A Landau-level droplet of eight spin-polarized fermions at L = 49 with Gaussian repulsion: bounds from smaller clusters

Eight spin-polarized fermions in the plane are restricted to one Landau level, with orbitals of angular momentum 0, 1, 2, … and total angular momentum L = 49, which leaves 525 states. A pair of relative angular momentum m (odd) has the energy V_m = (1/2)^m, as for a Gaussian potential in the lowest level. Bound the least interaction energy E.

Bounds are rounded outwards (lower ones down, upper ones up), the certificate's constant down, and the first term of each S(x) up. Gaps come from the printed numbers.

The energy is Σ V_m n_m, where n_m ≥ 0 is the mean number of pairs with that m, so conditions on the n_m bound it from below. The m of the 28 pairs sum to 8/2 times the part of L that isn't in the centre of mass, so Σ m n_m ≤ 8·49/2 = 196, a mean m ≤ 7. The optimum, on the convex hull of V_m, is n₇ = 28, with V₇ = 1/128, so E ≥ 28·(1/128) → 0.21.

The guiding-centre structure factor at wave number √x is a mean square. Averaged over directions, that says S(x) = 4 exp(x/2) + Σ n_m L_m(x) ≥ 0, with Laguerre's L_m. With the first term rounded up, that optimum has S(0.5) ≈ 5.14 + 28·(−0.518) ≈ −9.4. Imposing it at 19 points up to x = 5 gives 2.01, at n₁ ≈ 0.252, n₃ ≈ 15.00, n₉ ≈ 4.71, n₁₁ ≈ 4.72 and n₁₇ ≈ 3.32 (rounded afterwards). The rounded certificate is V_m ≥ 0.3616 − 0.0252 m + 0.243 L_m(0.5) + 0.217 L_m(0.6) + 0.0895 L_m(1.5) for m = 1, 3, …, 49, so E ≥ 28·0.3616 − 0.0252·196 − 0.243·5.14 − 0.217·5.4 − 0.0895·8.47 ≥ 2.00. The unrounded certificate, which isn't printed, proves the stronger 2.01.

Clusters give another bound. Let e_k(M) be the least energy of k particles with angular momentum M. Any k of the eight have the same energy per pair as the whole, and a mean internal M ≤ 49(k − 1)/7, so the lower convex hull of e_k over all M ≤ 49 bounds that energy. Only M near the mean are listed, but the hull also takes in the others, bounded by diagonalization or by the hull for k − 1.
k = 3, mean M ≤ 14: for M = 9 to 19, e₃ ≥ 0.2111, 0.2111, 0.2111, 0.0885, 0.0885, 0.0885, 0.0354, 0.0354, 0.0354, 0.0145, 0.0145. The hull rests on M = 12 and 15, so E ≥ (28/3)·[(1/3)·0.0885 + (2/3)·0.0354] ≥ 0.49.
k = 4, mean M ≤ 21: for M = 16 to 26, e₄ ≥ 0.6068, 0.592, 0.3196, 0.3196, 0.3109, 0.2966, 0.1796, 0.1796, 0.1768, 0.1768, 0.0975. The hull rests on M = 18 and 22, so E ≥ (28/6)·[(1/4)·0.3196 + (3/4)·0.1796] ≥ 1.00.
k = 5, mean M ≤ 28: for M = 23 to 33, e₅ ≥ 1.0377, 1.0081, 0.7468, 0.7468, 0.719, 0.7013, 0.6647, 0.4451, 0.4451, 0.4282, 0.4114. The hull rests on M = 25 and 30, so E ≥ (28/10)·[(2/5)·0.7468 + (3/5)·0.4451] ≥ 1.58.

From above, the best single configuration, in the orbitals 0, 4, 5, 6, 7, 8, 9, 10, has n₁, n₃, …, n₁₅ ≈ 4.60, 5.87, 4.15, 2.67, 2.65, 2.66, 2.49, 1.65 and, from all its unrounded n_m, E ≤ 3.20. Diagonalization gives 3.56, 7.18, 4.20, 2.89, 2.54, 2.36, 2.00, 1.50 and E ≤ 2.84.
bound | largest matrix | E ≥ | gap/2.84 | time
pairs | 1 | 0.21 | 93% | –
pairs and S(x) | 1 | 2.01 | 29% | 40 ms
k = 3 | 30 | 0.49 | 83% | 10 ms
k = 4 | 136 | 1.00 | 65% | 50 ms
k = 5 | 748 | 1.58 | 44% | 0.6 s

For L = 46 to 51, the best of these methods, rerun at each L (reaching k = 7, 7, 5, 5, 5 and 5, with clusters capped at 1,600 states), put E in [2.77, 3.12], [2.67, 3.12], [2.11, 3.02], [2.01, 2.84], [1.91, 2.84], [1.82, 2.74].